Testing whether energies add for a quartic potential on the line

A particle on the line has H = −d²/dx² + V with V = 9x⁴ + 2|x|³ − 9x² (ħ²/2m = 1). E₀ is its lowest energy among odd states. Writing ψ = xf(|x|) makes f a radial function in 3 dimensions, with ∇²f = f″ + 2f′/x and weight x². Below, x stands for |x|. Let e₁ and e₂ be the corresponding energies with V replaced by V₁ = 9x⁴ and by V₂ = 2x³ − 9x². Prove or refute the claim E₀ ≥ e₁ + e₂.

Bounds are rounded outwards (lower ones down, upper ones up). Percentages and bounds on e₁ + e₂ come from the rounded numbers as printed.

Adding the two Hamiltonians counts the kinetic energy twice, so the claim is not automatic. For real W(x), integrating ‖f′ + Wf‖² by parts gives H = A†A + U, with A = d/dx + W and U = V + div W − W², where div W = W′ + 2W/x (it is enough to treat f that vanish near x = 0). As A†A ≥ 0, H ≥ inf U, and a number lies under U if the difference can be written with no negative term.

For V₁. The state f = e^(−ax²/2) has ⟨xⁿ⁺²⟩/⟨xⁿ⟩ = (n + 3)/(2a), and kinetic energy 3a/2. So ⟨H⟩ = 3a/2 + 135/(4a²), which has a minimum near a = 3.56, and a = 7/2 gives e₁ ≤ 21/4 + 135/49 = 1569/196 < 8.01.

For V₂. Take f = φ = x²⁵ e^(−9x), so that f′/φ = 25/x − 9. Averaging over the normalized φ², ⟨xⁿ⁺¹⟩/⟨xⁿ⟩ = (n + 53)/18, so ⟨1/x²⟩ = 27/221, ⟨1/x⟩ = 9/26, ⟨x²⟩ = 53/6 and ⟨x³⟩ = 2915/108. Then
  kinetic = ⟨81 − 450/x + 625/x²⟩ = 81 − 2025/13 + 16875/221 = 27/17
  potential = ⟨2x³ − 9x²⟩ = 2915/54 − 159/2 = −689/27
and e₂ ≤ 27/17 − 689/27 = −10984/459 < −23.93.

For V. With W = ax, U = 9x⁴ + 2x³ − (a² + 9)x² + 3a, and inf U is largest near a = 2.29. For W = 2x,
  div W = 6 and W² = 4x²
  U = 9x⁴ + 2x³ − 13x² + 6
  U − 7/3 = 9x⁴ + 2x³ − 13x² + 11/3 = (x − 3/4)²(9x² + 31x/2 + 41/112) + (135/28)(x − 61/72)² ≥ 0
so E₀ ≥ 7/3 > 2.33.

So e₁ + e₂ ≤ −15.92 < 2.33 ≤ E₀, and the claim is true here. Numerically (uncertified) e₁ ≈ 7.904, e₂ ≈ −24.036 and E₀ ≈ 4.357, so the sum is off by 341% of the height above the bottom of the well (6.01).